Delsarte–Yudin bounds for 128 particles on the sphere S¹⁶ with the Yukawa repulsion exp(−2r)/r

N = 128 classical particles lie on the unit sphere in ℝ¹⁷, and r is the chord between two. The energy E sums exp(−2r)/r over all 8128 pairs, and E₀ is its minimum.

Bounds are rounded outwards (lower ones down, upper ones up). Gaps come from the printed bounds.

Write exp(−2r)/r as f(t), with t = x·y = 1 − r²/2. The zonal polynomials of S¹⁶ are P₁ = t, P₂ = (17t² − 1)/16, P₃ = (19t³ − 3t)/16, P₄ = (133t⁴ − 38t² + 1)/96, … By the addition theorem, each structure factor S_k = 1 + (1/64) Σ_pairs P_k(t) is a sum of squares. For h = Σ c_k P_k,
E = 8192 c₀ − 64 h(1) + Σ_pairs (f − h) + 64 Σ_(k≥1) c_k S_k,
so E₀ ≥ 8192 c₀ − 64 h(1) if h ≤ f and c₁, c₂, … ≥ 0.

Where should h touch f? The uniform moments are ⟨t^j⟩ = 0, 1/17, 0, 3/323, … If S₁ to S_m vanished, a particle's 127 partners would have Σ t^j = 128⟨t^j⟩ − 1 = −1, 111/17, −1, 61/323, … up to j = m. Rule m, the Gauss or Radau quadrature for these sums, puts w partners at each root t of a polynomial. As f's derivatives are nonnegative, its Hermite interpolant there is an h ≤ f. Each has c_k ≥ 0, and proves E₀ ≥ 64 Σ w f. The last column is the rule's own 1 + Σ w P_(m+1)(t), which no real configuration can make negative. All entries are calculated from the unrounded t and w.
m | polynomial | t (w) | f(t) | lower bound | S_(m+1)
1 | 127t + 1 | −0.008 (127) | 0.04117 | 334.6 | −6.9
2 | (t + 1)(1071t − 47) | −1 (6.3), 0.044 (120.7) | 0.009158, 0.04551 | 355.2 | −6.3
3 | 935t² + 136t − 47 | −0.308 (46.03), 0.163 (80.97) | 0.02432, 0.05812 | 372.817 | 0.39
At m = 4 the rule needs w = −0.47 at t = −1. Rule 3 has S₅ = 1.5, S₆ = 1.2, S₇ = 0.82, S₈ = 0.93, S₉ = 1.1, and nothing negative up to k = 16, so by duality those degrees add nothing.

For an explicit h of degree 3, round the nodes to −0.3, −0.3, 0.15, 0.15 (doubled where h is tangent). Calculated unrounded and shown to 6 decimals, f's divided differences are
order 0: 0.024658, 0.024658, 0.056529, 0.056529
order 1: 0.040068, 0.070826, 0.119965
order 2: 0.06835, 0.109198
order 3: 0.090774
h = 0.024658 + 0.040068(t + 0.3) + 0.06835(t + 0.3)² + 0.090774(t + 0.3)²(t − 0.15)
= 0.041604 + 0.081078t + 0.109198t² + 0.090774t³
= 0.048028 + 0.095411 P₁ + 0.102775 P₂ + 0.076441 P₃.
Here f − h = (t + 0.3)²(t − 0.15)² f⁽⁴⁾(ξ)/24 ≥ 0, h(1) = 0.3227 and E₀ ≥ 372.7.

The best of 107 numerical descents has, numerically, 128 inequivalent sites, with t from −0.524 to 0.310. Its verified energy gives 372.817 ≤ E₀ ≤ 373.812. Random positions average 399.96, so the correlation energy (the amount that the upper bound saves) is 26.15. Relative to the correlation energy, the gap is 150% at degree 1, 71% at 2 and 3.8% at 3.

Of the remaining gap of 0.995, Σ (f − h) supplies 95.1% (all shares are uncertified, and from unrounded values). Here the trial's pairs are assigned to the relaxed optimum's nearest shell in t:
r | partners, relaxed | partners, trial | share of gap
1.294 | 81.0 | 81.73 | 58.6%
1.618 | 46.0 | 45.27 | 36.5%
The S_k supply 4.9%. Forbidding P_k at degree 3 adds the last column to the relative gap. A 0 means zero within the solvers' tolerance.
k | c_k | relaxed S_k | trial S_k | share of gap | loss
1 | 0.0958 | 0 | 5.4×10⁻⁸ | under 0.1% | 789%
2 | 0.104 | 0 | 0.00043 | 0.3% | 146%
3 | 0.0779 | 0 | 0.0092 | 4.6% | 67%

No slack term can exceed the gap, so a ground state has every r ≥ 0.36 (by interval bounds on the last f − h; the trial's least is 1.174) and S₁ ≤ 0.995/(64c₁) ≤ 0.17, or |Σx| ≤ 4.7.